Quantum bond vibrations in a C₉H₉⁺ skeleton with one six-membered ring

In a Su–Schrieffer–Heeger model without Coulomb terms, 8 π electrons in all, each of spin ½, move on 9 carbon atoms, bonded along 1–2–3–4–5–6–7–8–3, 4–9. The one-electron matrix h has −t on each of the 9 bonds, and each t is the coordinate of its own untruncated oscillator, with the potential (t − 1)²/κ and the quantum ω. In units of an unstrained bond's hopping, κ = 0.6 and ω = 0.2. Enclose the ground energy E, counted from the free oscillators' zero-point energy.

Bounds are rounded outwards (lower ones down, upper ones up), and both terms of a bond's energy are rounded so as to lower it. The tables' gaps come from the printed numbers.

At t = 1, det(x + h) = x(x² − 2)(x⁶ − 7x⁴ + 11x² − 4). The occupied Hückel levels are −2.222, −1.414, −1.240, −0.726, which give −11.204. A Lewis structure that doubles 2–3, 4–9, 5–6, 7–8, at t = 1.6, gives E ≤ −4·2.6 = −10.4.

At any geometry the electrons' energy is at least −tr|X| − μ, with X = h − μ, and tr|X| ≤ tr(A + XA⁻¹X)/2 for every matrix A > 0. That is quadratic in the t's, so H lies above a set of softened harmonic oscillators. For μ = 0 and a diagonal A, each atom adds −A/2. A bond gains −ct², with c the mean of 1/A on its two atoms, and its ground energy is −c/(1 − κc) + (ω/2)(√(1 − κc) − 1).
A = 2, as in McClelland's bound, gives E ≥ −9·1 − 9(0.7143 + 0.0164) = −15.5763. Better, take A = 1.5 on the two atoms with one bond, 2 on the five atoms with two bonds and 2.4 on the two atoms with three bonds:
one bond of type 1–2: c = 7/12, 1 − κc = 13/20, energy −0.8975 − 0.0194
one bond of type 1–3: c = 13/24, 1 − κc = 27/40, energy −0.8025 − 0.0179
three bonds of type 2–2: c = 1/2, 1 − κc = 7/10, energy −0.7143 − 0.0164
three bonds of type 2–3: c = 11/24, 1 − κc = 29/40, energy −0.6322 − 0.0149
one bond of type 3–3: c = 5/12, 1 − κc = 3/4, energy −0.5556 − 0.0134
So E ≥ −(2·1.5 + 5·2 + 2·2.4)/2 − 1·0.9169 − 1·0.8204 − 3·0.7307 − 3·0.6471 − 1·0.569 = −15.3397.

From above, relaxing the bonds to t = 1 + κp, with p the bond order, moves the levels to −2.99, −1.98, −1.71, −1.11, at an elastic cost of 2.202. From the unrounded levels, that determinant gives E ≤ −13.392, and mixing in states with one phonon and one electron–hole pair gives E ≤ −13.444 (20 ms). The unrounded levels' HOMO–LUMO gap goes from 0.726 to 1.114. The tables give upper minus lower bound relative to the upper bound's gain over Hückel, here 2.240. The choice A = |X|, with μ at the Fermi level, makes the inequality exact at one geometry. At the relaxed one its diagonal is 1.44, 1.89, 2.06, 2.21, 1.77, 1.87, 1.83, 1.82, 1.26. The first two rows are worked above, and each later bound is a separate certificate with a full matrix A.
A | E ≥ | gap
a number | −15.5763 | 95%
by number of bonds | −15.3397 | 85%
|X| with every t ≈ 1.37 | −13.765 | 14%
|X| at the relaxed geometry | −13.634 | 8.5%
optimized (20 ms) | −13.625 | 8.1%

At the relaxed geometry the comparison potential touches the true one and is convex, so for classical nuclei that geometry is the global minimum (to 10⁻⁶ in energy). The optimized A leaves frequencies of 0.63, 0.66, 0.68, 0.72, 0.77, 0.78, 0.82, 0.83, 0.85 times ω. Against the determinant it loses 0.233, 3.1% of that in the potential's minimum and 96.9% in zero-point energy, while the phonon admixture gains 0.052. Uncertified:
bonds | Hückel p | relaxed t | mean t in the lower bound
1–2 | 0.87 | 1.54 | 1.53
2–3 | 0.46 | 1.25 | 1.25
3–4 | 0.47 | 1.27 | 1.27
3–8 | 0.62 | 1.38 | 1.37
4–5 | 0.52 | 1.29 | 1.29
4–9 | 0.67 | 1.42 | 1.42
5–6 | 0.72 | 1.44 | 1.43
6–7 | 0.61 | 1.36 | 1.35
7–8 | 0.67 | 1.40 | 1.40

one change | range of relaxed t | E ≥, relaxed A | E ≥, optimized A | E ≤ | gap
ω = 0.03 | as above | −13.429 | −13.429 | −13.400 | 1.3%
ω = 0.3 | as above | −13.754 | −13.736 | −13.466 | 12%
ω = 0.5 | as above | −13.995 | −13.951 | −13.506 | 19%
ω = 1 | as above | −14.598 | −14.451 | −13.585 | 36%
κ = 0.1 | 1.04 to 1.09 | −11.614 | −11.613 | −11.577 | 9.7%
κ = 0.2 | 1.09 to 1.18 | −12.021 | −12.020 | −11.951 | 9.2%
κ = 0.3 | 1.13 to 1.27 | −12.426 | −12.424 | −12.324 | 8.9%
κ = 1.2 | 1.44 to 2.10 | −16.039 | −16.008 | −15.687 | 7.2%
κ = 1.5 | 1.53 to 2.39 | unstable | −17.198 | −16.813 | 6.9%